Three-index conditions on a few orbitals: carbon disulfide (CS₂) with C–S at 2.7 Å, (12e, 10o)

The model geometry is linear, with these bond lengths in Å: each C–S 1.56. From there C–S1 and C–S2 are set to 2.7 Å, the pieces moving rigidly. H is the Coulomb Hamiltonian of 12 electrons in the 10 natural orbitals of a ¹B₂u CASSCF/def2-SVP solution, with 13 inner orbitals (5 ag, 1 b₂g, 1 b₃g, 4 b₁u, 1 b₂u, 1 b₃u) kept full. This finite model is defined by its integrals in double precision, and its lower bounds say nothing about the continuum.

Orbitals (D2h labels; main atomic weights):
1 (ag): C 2sσ
2 (b₃u): π(C–S); S 3p 93%
3 (b₂g): nonbonding π; S 3p 100%
4 (b₁u): σ(C–S); S 3p 69%, C 2p 31%
5 (b₂u): π(C–S); S 3p 77%, C 2p 23%
6 (b₃g): nonbonding π; S 3p 100%
7 (ag): nonbonding σ; S 3p 97%
8 (b₂u): π*(C–S); C 2p 77%, S 3p 23%
9 (b₃u): C 2pπ
10 (b₁u): σ*(C–S); C 2p 68%, S 3p 31%

The determinant Φ with occupations |2220220200⟩ lies at −832.0780 hartree. E is H's lowest singlet eigenvalue, in millihartree (mEh) from there, and −E will be called the correlation energy. On which orbitals must T1 and T2′ be imposed to mend the DQG lower bound?

Energy bounds are rounded outwards (lower ones down, upper ones up). The gaps and percentages that follow come from the printed numbers.

⟨H⟩ is linear in the one- and two-electron density matrices (the moments), so its minimum under conditions that every state obeys is a lower bound, here certified in interval arithmetic. The minimizing moments are called the optimum. With annihilators a, occupations n = a†a and their total N, ⟨B†B⟩ ≥ 0 for any linear combination B of monomials aa (D), a†a† (Q) or a†a (G). For aaa (T1) or a†aa (T2), the three-electron terms cancel in ⟨B†B + BB†⟩ ≥ 0. T2′ is ⟨B†B + CC†⟩ ≥ 0, where C is of type a†aa and B adds single annihilators to it. The moments are spin-invariant, and obey the sum rules ⟨X(N − 12)⟩ = ⟨XS_z⟩ = 0 for X = 1 or a†a.

Full CI (1,720 ¹B₂u functions) gives a state Ψ with the leading weights |2222201100⟩ 0.152, |2222021100⟩ 0.114, |2222121000⟩ 0.096, |2212211010⟩ 0.073, |2122121010⟩ 0.063, |2222101200⟩ 0.032 and occupations 1.956, 1.807, 1.798, 1.568, 1.202, 1.120, 1.114, 0.689, 0.417, 0.331. By symmetry Φ has no weight in it, so the correlation energy here includes a change of configuration. Another singlet lies only about 1.2 mEh higher, so an optimum may resemble a mixture of states more than Ψ. Ψ proves E ≤ −328.1 and is numerically exact, so a lower bound's gap to that is its own slack. DQG gives E ≥ −396.2 in 0.3 s, a gap of 68.1 mEh, or 21% of the correlation energy.

Restricted to k orbitals, T1 and T2′ are matrices with one row for each operator, or k(2k² − k + 1) spin-adapted rows. The DQG optimum, with (uncertified) occupations 1.823, 1.488, 1.506, 1.738, 1.522, 1.464, 1.196, 0.476, 0.521, 0.267, violates them by over 10⁻⁵ on 3 of the 45 pairs, 37 of the 120 triples and 135 of the 210 quadruples of orbitals. An eigenvalue is the least value of a condition's mean square over B with coefficients of norm 1. Each line below adds the conditions on one of the most violated sets to DQG, or on all sets of a size at once, as separate matrices.
orbitals | rows | lowest eigenvalue | E ≥ | DQG gap closed
{1,9} | 14 | −0.021 | −395.5 | 1.0%
{1,7} | 14 | −0.018 | −395.6 | 0.9%
{4,7,10} | 48 | −0.045 | −395.2 | 1.5%
{1,4,10} | 48 | −0.040 | −393.2 | 4.4%
{1,5,8} | 48 | −0.030 | −394.4 | 2.6%
{1,4,7,10} | 116 | −0.052 | −389.6 | 9.7%
{1,5,7,8} | 116 | −0.050 | −391.0 | 7.6%
{1,2,7,9} | 116 | −0.048 | −391.1 | 7.5%
{2,4,7,10} | 116 | −0.045 | −395.2 | 1.5%
all pairs | 630 | – | −395.0 | 1.8%
all triples | 5760 | – | −389.5 | 9.8%

Now grow the best of those quadruples, 1 [C 2sσ], 4 [σ(C–S)], 7 [nonbonding σ] and 10 [σ*(C–S)], by adding each time the orbital that exposes the lowest eigenvalue. The DQG optimum violates T1 on the set. For B = a₁₀↑a₇↑a₄↑ (braces are anticommutators), {B†, B} = n₄↑n₇↑n₁₀↑ + (1−n₄↑)(1−n₇↑)(1−n₁₀↑) = 1 − n₄↑ − n₇↑ − n₁₀↑ + n₄↑n₇↑ + n₄↑n₁₀↑ + n₇↑n₁₀↑ has the mean 0.003 in Ψ, but −0.045 in that optimum.
The DQG optimum violates T2′ on the set. Take B₁ = a†₇↓a₇↑a₄↑ and B₂ = a†₄↓a₁₀↑a₄↑.
rounded mean of | Ψ | DQG
{B₁†, B₁} = n₄↑n₇↑(1−n₇↓) + (1−n₄↑)(1−n₇↑)n₇↓ = n₇↓ + n₄↑n₇↑ − n₄↑n₇↓ − n₇↑n₇↓ | 0.370 | 0.224
{B₂†, B₂} = n₄↑(1−n₄↓)n₁₀↑ + (1−n₄↑)n₄↓(1−n₁₀↑) | 0.135 | 0.011
{B₁†, B₂} = −[n₄↑ + (1−n₄↑)]a†₄↓a†₇↑a₁₀↑a₇↓ = −a†₄↓a†₇↑a₁₀↑a₇↓ | 0.108 | 0.089
In the last column the cross term's size exceeds the Cauchy–Schwarz limit √(0.224×0.011) = 0.050. For B = B₁ − 2B₂, ⟨B†B + BB†⟩ = 0.224 + 4×0.011 − 4×0.089 = −0.088, against 0.478 in Ψ. With 116 rows on {1,4,7,10} (0.3 s), E ≥ −389.6: 9.7% of the DQG gap is closed.

Adding orbital 2, 3, 5, 6, 8 or 9 would expose an eigenvalue of −0.0011, −0.0022, −0.0021, −0.0030, −0.010 or −0.021, so 9 [C 2pπ] is next. The previous optimum violates T1 on the enlarged set. Take B₁ = a₉↑a₄↓a₁↑, B₂ = a₉↓a₄↑a₁↑, B₃ = a₁₀↓a₉↑a₁↑ and B₄ = a₁₀↑a₉↓a₁↑.
rounded mean of | Ψ | optimum
{B₁†, B₁} = n₁↑n₄↓n₉↑ + (1−n₁↑)(1−n₄↓)(1−n₉↑) = 1 − n₁↑ − n₄↓ − n₉↑ + n₁↑n₄↓ + n₁↑n₉↑ + n₄↓n₉↑ | 0.1493 | 0.1880
{B₂†, B₂} = n₁↑n₄↑n₉↓ + (1−n₁↑)(1−n₄↑)(1−n₉↓) | 0.1494 | 0.1717
{B₃†, B₃} = n₁↑n₉↑n₁₀↓ + (1−n₁↑)(1−n₉↑)(1−n₁₀↓) | 0.0361 | 0.0428
{B₄†, B₄} = n₁↑n₉↓n₁₀↑ + (1−n₁↑)(1−n₉↓)(1−n₁₀↑) | 0.0360 | 0.0287
{B₁†, B₂} = [n₁↑ + (1−n₁↑)]a†₄↓a†₉↑a₉↓a₄↑ = a†₄↓a†₉↑a₉↓a₄↑ | −0.0220 | 0.0052
{B₁†, B₃} = −[n₁↑n₉↑ − (1−n₁↑)(1−n₉↑)]a†₄↓a₁₀↓ = (1 − n₁↑ − n₉↑)a†₄↓a₁₀↓ | −0.0350 | −0.0473
{B₁†, B₄} = [n₁↑ + (1−n₁↑)]a†₄↓a†₉↑a₁₀↑a₉↓ = a†₄↓a†₉↑a₁₀↑a₉↓ | 0.0307 | 0.0487
{B₂†, B₃} = [n₁↑ + (1−n₁↑)]a†₄↑a†₉↓a₁₀↓a₉↑ = a†₄↑a†₉↓a₁₀↓a₉↑ | 0.0307 | 0.0487
{B₂†, B₄} = −[n₁↑n₉↓ − (1−n₁↑)(1−n₉↓)]a†₄↑a₁₀↑ = (1 − n₁↑ − n₉↓)a†₄↑a₁₀↑ | −0.0351 | −0.0401
{B₃†, B₄} = [n₁↑ + (1−n₁↑)]a†₉↑a†₁₀↓a₁₀↑a₉↓ = a†₉↑a†₁₀↓a₁₀↑a₉↓ | −0.0021 | −0.0091
For B = 2B₁ − 2B₂ + 3B₃ − 4B₄, the last column gives ⟨B†B + BB†⟩ = 4×0.1880 + 4×0.1717 + 9×0.0428 + 16×0.0287 − 8×0.0052 − 12×0.0473 − 16×0.0487 − 12×0.0487 − 16×0.0401 + 24×0.0091 = −0.1128, against 0.4809 in Ψ.
The previous optimum violates T2′ on the enlarged set. Take B₁ = n₁↑a₉↑, B₂ = n₁↓a₉↑ and B₃ = a†₁↓a₉↓a₁↑.
rounded mean of | Ψ | optimum
{B₁†, B₁} = n₁↑n₉↑ + n₁↑(1−n₉↑) = n₁↑ | 0.978 | 0.929
{B₂†, B₂} = n₁↓n₉↑ + n₁↓(1−n₉↑) | 0.978 | 0.929
{B₃†, B₃} = n₁↑(1−n₁↓)n₉↓ + (1−n₁↑)n₁↓(1−n₉↓) | 0.002 | 0.003
{B₁†, B₂} = n₁↑n₁↓n₉↑ + n₁↑n₁↓(1−n₉↑) = n₁↑n₁↓ | 0.977 | 0.913
{B₁†, B₃} = −a†₁↓a₉↓a₁↑a†₁↑a†₉↑a₁↑ = a†₁↓a†₉↑a₉↓a₁↑ | 0.000 | 0.013
{B₂†, B₃} = −a†₁↓a†₉↑a₁↓a†₁↓a₉↓a₁↑ = −a†₁↓a†₉↑a₉↓a₁↑ | 0.000 | −0.013
For B = B₁ − B₂ − 2B₃, the last column gives ⟨B†B + BB†⟩ = 0.929 + 0.929 + 4×0.003 − 2×0.913 − 4×0.013 − 4×0.013 = −0.060, against 0.010 in Ψ. With 230 rows on {1,4,7,9,10} (0.5 s), E ≥ −388.4: 11% of the DQG gap is closed.

Adding orbital 2, 3, 5, 6 or 8 would expose an eigenvalue of −0.037, −0.022, −0.012, −0.0025 or −0.018, so 2 [π(C–S)] is next. The previous optimum violates T1 on the enlarged set. Take B₁ = a₉↑a₂↓a₁↑ and B₂ = a₉↓a₉↑a₁↑.
rounded mean of | Ψ | optimum
{B₁†, B₁} = n₁↑n₂↓n₉↑ + (1−n₁↑)(1−n₂↓)(1−n₉↑) = 1 − n₁↑ − n₂↓ − n₉↑ + n₁↑n₂↓ + n₁↑n₉↑ + n₂↓n₉↑ | 0.150 | 0.152
{B₂†, B₂} = n₁↑n₉↑n₉↓ + (1−n₁↑)(1−n₉↑)(1−n₉↓) | 0.017 | 0.021
{B₁†, B₂} = −[n₁↑n₉↑ − (1−n₁↑)(1−n₉↑)]a†₂↓a₉↓ = (1 − n₁↑ − n₉↑)a†₂↓a₉↓ | 0.031 | 0.067
In the last column the cross term's size exceeds the Cauchy–Schwarz limit √(0.152×0.021) = 0.056. For B = B₁ − 2B₂, ⟨B†B + BB†⟩ = 0.152 + 4×0.021 − 4×0.067 = −0.032, against 0.094 in Ψ.
The previous optimum violates T2′ on the enlarged set. Take B₁ = a†₁↓a₉↑a₁↑ and B₂ = a†₁↓a₂↑a₁↑.
rounded mean of | Ψ | optimum
{B₁†, B₁} = n₁↑(1−n₁↓)n₉↑ + (1−n₁↑)n₁↓(1−n₉↑) = n₁↓ − n₁↑n₁↓ + n₁↑n₉↑ − n₁↓n₉↑ | 0.001 | 0.024
{B₂†, B₂} = n₁↑(1−n₁↓)n₂↑ + (1−n₁↑)n₁↓(1−n₂↑) | 0.001 | 0.001
{B₁†, B₂} = [n₁↑(1−n₁↓) − (1−n₁↑)n₁↓]a†₉↑a₂↑ = (n₁↑ − n₁↓)a†₉↑a₂↑ | 0.000 | 0.015
In the last column the cross term's size exceeds the Cauchy–Schwarz limit √(0.024×0.001) = 0.005. For B = B₁ − 2B₂, ⟨B†B + BB†⟩ = 0.024 + 4×0.001 − 4×0.015 = −0.032, against 0.005 in Ψ. With 402 rows on {1,2,4,7,9,10} (0.7 s), E ≥ −384.3: 17% of the DQG gap is closed.

Adding orbital 3, 5, 6 or 8 would expose an eigenvalue of −0.060, −0.050, −0.012 or −0.036, so 3 [nonbonding π] is next. With 644 rows on {1,2,3,4,7,9,10} (1.0 s), E ≥ −378.4: 26% of the DQG gap is closed.

Adding orbital 5, 6 or 8 would expose an eigenvalue of −0.035, −0.014 or −0.041, so 8 [π*(C–S)] is next. With 968 rows on {1,2,3,4,7,8,9,10} (1.5 s), E ≥ −376.1: 30% of the DQG gap is closed.

Adding orbital 5 or 6 would expose an eigenvalue of −0.073 or −0.054, so 5 [π(C–S)] is next. With 1,386 rows on {1,2,3,4,5,7,8,9,10} (3.0 s), E ≥ −367.3: 42% of the DQG gap is closed.

Orbital 6 [nonbonding π] comes last. With 1,910 rows on {1,2,3,4,5,6,7,8,9,10} (5.0 s), E ≥ −353.6: 63% of the DQG gap is closed, and 25.5 mEh (7.8% of the correlation energy) is left.

Leaving one orbital out loses part of the full gain, from DQG to T1 and T2′ on all orbitals:
orbital | occupation in Ψ | E ≥ | share of the full gain lost
1 [C 2sσ] | 1.956 | −375.0 | 50%
2 [π(C–S)] | 1.807 | −371.1 | 41%
3 [nonbonding π] | 1.798 | −367.3 | 32%
4 [σ(C–S)] | 1.568 | −375.2 | 51%
5 [π(C–S)] | 1.202 | −372.7 | 45%
6 [nonbonding π] | 1.120 | −367.3 | 32%
7 [nonbonding σ] | 1.114 | −376.3 | 53%
8 [π*(C–S)] | 0.689 | −371.0 | 41%
9 [C 2pπ] | 0.417 | −370.7 | 40%
10 [σ*(C–S)] | 0.331 | −374.7 | 50%

So 9 of the 10 orbitals, with 73% of the rows, bring 68% of what all 10 gain.